A contact force in a linear-plus-cubic potential

(a) A particle on the line has H = −d²/dx² − (1/2)δ(x) + V with V = |x|³/2 + |x| (ħ²/2m = 1). Enclose its lowest energy E₀.
(b) As in (a), with V = |x|³/2 + 4|x|.

Bounds are rounded outwards (lower ones down, upper ones up). Gaps and percentages come from the rounded numbers as printed.

(a) The ground state is even, so work on x > 0. The energy is ∫(ψ′² + Vψ²) − (1/4)ψ(0)². Completing the square with any W gives ∫((ψ′ + Wψ)² + Uψ²), with U = V + W′ − W², plus a boundary term. The boundary term is (W(0) − 1/4)ψ(0)², so W(0) = 1/4 gives E₀ ≥ inf U.

For W = 1/4, U = x³/2 + x − 1/16, and
  U + 1/16 = x³/2 + x ≥ 0
so E₀ ≥ −1/16 > −0.063.

With W = 1/4 + ax, inf U is largest near a = 1.00. For W = 1/4 + x, U = x³/2 + x + 1 − (x² + x/2 + 1/16), and
  U − 15/16 = x³/2 − x² + x/2 = (1/2)x(x − 1)² ≥ 0
so E₀ ≥ 15/16 > 0.937.

Upper bound. In this form of the energy a trial state needs no condition at 0. Take ψ = (1 + 2x)φ with φ = e^(−2x), so that ψ′/φ = −4x. Averaging over the normalized φ², ⟨xⁿ⁺¹⟩/⟨xⁿ⟩ = (n + 1)/4, so ⟨x⟩ = 1/4, ⟨x²⟩ = 1/8, ⟨x³⟩ = 3/32, ⟨x⁴⟩ = 3/32 and ⟨x⁵⟩ = 15/128. Then
  norm = ⟨4x² + 4x + 1⟩ = 1/2 + 1 + 1 = 5/2
  kinetic = ⟨16x²⟩ = 2
  potential = ⟨2x⁵ + 2x⁴ + 9x³/2 + 4x² + x⟩ = 15/64 + 3/16 + 27/64 + 1/2 + 1/4 = 51/32
Also ψ(0)²/∫φ² = 4, so E₀ ≤ (2 + 51/32 − 1)/(5/2) = 83/80 < 1.038.

So 0.937 ≤ E₀ ≤ 1.038, a gap of 9.6% of the height above the sum of min V and the bare contact level (1.05). Numerically (uncertified) E₀ ≈ 0.9920. On the same scale the lower bounds −0.063 and 0.937 miss it by 100% and 5.2%, and the upper by 4.4%.

(b) The boundary term is (W(0) − 1/4)ψ(0)², so W(0) = 1/4 gives E₀ ≥ inf U.

For W = 1/4, U = x³/2 + 4x − 1/16, and
  U + 1/16 = x³/2 + 4x ≥ 0
so E₀ ≥ −1/16 > −0.063.

With W = 1/4 + ax, inf U is largest near a = 1.59. For W = 1/4 + 3x/2, U = x³/2 + 4x + 3/2 − (9x²/4 + 3x/4 + 1/16), and
  U − 23/16 = x³/2 − 9x²/4 + 13x/4 = (1/2)x(x − 9/4)² + 23x/32 ≥ 0
so E₀ ≥ 23/16 > 1.437.

With W = 1/4 + ax/(x + 2), inf U is largest near a = 4.49. For W = 1/4 + 112x/(25(x + 2)), U = x³/2 + 4x + 224/(25(x + 2)²) − (473x + 50)²/(10000(x + 2)²), and
  (x + 2)²(U − 871/400) = x⁵/2 + 2x⁴ + 6x³ − 5344x²/625 + 64x/25 = x²(x − 1/2)²(x/2 + 5/2) + (67/8)x(x − 11/20)² + 371x²/10000 + 17x/640 ≥ 0
so E₀ ≥ 871/400 > 2.177.

Upper bound. Take ψ = (1 + 5x/2)φ with φ = e^(−5x/2), so that ψ′/φ = −25x/4. Averaging over the normalized φ², ⟨xⁿ⁺¹⟩/⟨xⁿ⟩ = (n + 1)/5, so ⟨x⟩ = 1/5, ⟨x²⟩ = 2/25, ⟨x³⟩ = 6/125, ⟨x⁴⟩ = 24/625 and ⟨x⁵⟩ = 24/625. Then
  norm = ⟨25x²/4 + 5x + 1⟩ = 1/2 + 1 + 1 = 5/2
  kinetic = ⟨625x²/16⟩ = 25/8
  potential = ⟨25x⁵/8 + 5x⁴/2 + 51x³/2 + 20x² + 4x⟩ = 3/25 + 12/125 + 153/125 + 8/5 + 4/5 = 96/25
Also ψ(0)²/∫φ² = 5, so E₀ ≤ (25/8 + 96/25 − 5/4)/(5/2) = 1143/500 = 2.286.

So 2.177 ≤ E₀ ≤ 2.286, a gap of 4.7% of the height above the sum of min V and the bare contact level (2.31). Numerically (uncertified) E₀ ≈ 2.2489. On the same scale the lower bounds −0.063, 1.437 and 2.177 miss it by 100%, 35% and 3.1%, and the upper by 1.6%.